Density-matrix conditions for 1,8-naphthyridine in the Hubbard model

The molecule is C₈H₆N₂, with the SMILES c1cnc2ncccc2c1. Its 10 heavy atoms, numbered in that order, have one π orbital each, and the 11 bonds are 1–2–…–10, 1–10 and 4–9. The Hamiltonian is H = −t Σ hᵢⱼ + Σ εᵢnᵢ + U Σ nᵢ↑nᵢ↓, where hᵢⱼ = Σσ (c†ᵢσ cⱼσ + h.c.) hops along a bond. Here t = 1 and U = 3, so energies are in units of t. The site energy εᵢ is −0.5 on nitrogens 3 and 5, and 0 elsewhere.

We bound E₀, the lowest energy of this finite lattice model with 10 π electrons and any spin, by minimizing ⟨H⟩ under conditions that every two-electron density matrix obeys. The dual solutions are verified in interval arithmetic.

Bounds are rounded outwards (lower ones down, upper ones up). Gaps, gains and their percentages come from the printed numbers.

The Hückel levels are −2.416, −1.712, −1.459, −1, −0.812, 0.460, 1, 1.145, 1.565 and 2.230, so 10 free electrons close a shell below a gap of 1.272. The best determinant found, which breaks spin symmetry with |n↑ − n↓| up to 0.59, gives E₀ ≤ −7.543 and a Lanczos vector of spin 0 over 63,504 determinants gives E₀ ≤ −8.730, a correlation energy of 1.187.

Averaged over spin rotations and the symmetry (1↔7, 2↔6, 3↔5, 8↔10), the one- and two-electron density matrices have 1358 distinct entries, which fix ⟨H⟩ and are tied by ⟨Σnᵢ⟩ = 10 and ⟨c†c(Σnᵢ − 10)⟩ = 0. Condition D asks for ⟨A†A⟩ ≥ 0 for every combination A of products cc, which gives blocks of 55 singlet and 45 triplet pairs. Alone, it lets all 45 electron pairs take the ground state of two electrons with the one-body terms divided by 9. That energy is at least −0.4912 for a singlet and −0.4588 for a triplet, so E₀ ≥ 45×(−0.4912) = −22.1040. This puts 8.74 electrons in one orbital.

Q does the same for c†c†, and G for c†c less a constant, with 100 charge and 100 spin operators. T1 and T2 ask for ⟨A†A + AA†⟩ ≥ 0 with A made of ccc or of c†cc, in which three-electron terms cancel. Here their terms lie on at most two atoms or on one of the 14 connected triples. Symmetry splits the blocks further.

conditions | largest block | seconds | E₀ ≥ | gap/correlation energy
DQ | 31 | 3.1 | −11.029 | 194%
DG | 52 | 7.8 | −9.094 | 31%
DQG | 52 | 9.8 | −9.031 | 25%
DQG + T1 | 60 | 11 | −8.940 | 18%
DQG + T2 terms within a bond | 52 | 8.9 | −9.031 | 25%
DQG + T2 terms on any two atoms | 144 | 14 | −8.927 | 17%
DQG + T1 + T2 | 186 | 24 | −8.835 | 8.8%

The optima found violate the missing conditions by these lowest eigenvalues, for A with a unit vector of coefficients over distinct products of spin orbitals.

optimum | Q (singlet, triplet) | G (charge, spin) | T1 (spin ½, 3/2) | T2 (spin ½, 3/2)
D | −3.6, −3.6 | −7.0, −35 | −3.2, −2.3 | −17, −17
DQ | imposed | −0.58, −0.58 | −0.11, −0.048 | −0.57, −0.43
DG | −0.074, −0.013 | imposed | −0.026, ≥ 0 | −0.035, −0.017
DQG | imposed | imposed | −0.0095, ≥ 0 | −0.018, −0.017
DQG + T1 | imposed | imposed | imposed | −0.013, −0.017

A most violated T2 operator at the DQG optimum has 23%, 73% and 4% of its weight on one, two and three atoms. Of the 0.196 that T1 and T2 gain together, T1 alone brings 46% and T2 within bonds 0%. Taking one block out of DQG lowers its unrounded bound by 0.327 for G's spin block, 0.189 for G's charge block, 0.048 for Q's singlets, 0.047 for D's singlets, 0.002 for D's triplets and 0.002 for Q's triplets. Some of the uncertified optimal moments compare with the symmetry-averaged trial state's as follows.

moment | DQ | DQG | all five | trial state
⟨n₁⟩ | 0.994 | 0.991 | 0.991 | 0.991
⟨n₂⟩ | 0.981 | 0.970 | 0.967 | 0.967
⟨n₃⟩ | 1.048 | 1.073 | 1.078 | 1.076
⟨n₄⟩ | 0.982 | 0.973 | 0.971 | 0.971
⟨n₈⟩ | 0.989 | 0.984 | 0.984 | 0.985
⟨n₁↑n₁↓⟩ | 0.070 | 0.127 | 0.135 | 0.141
⟨n₂↑n₂↓⟩ | 0.064 | 0.118 | 0.124 | 0.130
⟨n₃↑n₃↓⟩ | 0.100 | 0.168 | 0.180 | 0.185
⟨n₄↑n₄↓⟩ | 0.067 | 0.129 | 0.145 | 0.154
⟨n₈↑n₈↓⟩ | 0.068 | 0.119 | 0.129 | 0.135
⟨h₁₂⟩ | 1.051 | 1.071 | 1.063 | 1.055
⟨h₁,₁₀⟩ | 1.317 | 1.232 | 1.248 | 1.279
⟨h₂₃⟩ | 1.315 | 1.232 | 1.248 | 1.279
⟨h₃₄⟩ | 0.970 | 0.985 | 0.989 | 0.978
⟨h₄₉⟩ | 0.957 | 0.943 | 0.985 | 1.006
⟨S₁·S₂⟩ | −0.503 | −0.264 | −0.245 | −0.229
⟨S₁·S₁₀⟩ | −0.749 | −0.338 | −0.334 | −0.338
⟨S₂·S₃⟩ | −0.747 | −0.334 | −0.330 | −0.334
⟨S₃·S₄⟩ | −0.431 | −0.214 | −0.202 | −0.186
natural occupation 4 | 1.893 | 1.842 | 1.843 | 1.862
natural occupation 5 | 1.893 | 1.772 | 1.769 | 1.805
natural occupation 6 | 0.107 | 0.229 | 0.234 | 0.198
natural occupation 7 | 0.107 | 0.156 | 0.153 | 0.135

As the electron number N varies, the first three rungs give these lower bounds.

N | best determinant | trial spin | E₀ ≤ | DQ | DG | DQG | last gap/correlation energy
8 | −8.587 | 0 | −9.571 | −11.365 | −10.152 | −10.012 | 45%
9 | −8.118 | 1/2 | −9.310 | −11.473 | −9.875 | −9.762 | 38%
10 | −7.543 | 0 | −8.730 | −11.029 | −9.094 | −9.031 | 25%
11 | −5.415 | 1/2 | −6.580 | −8.709 | −7.352 | −7.009 | 37%
12 | −3.078 | 0 | −4.137 | −5.842 | −5.058 | −4.478 | 32%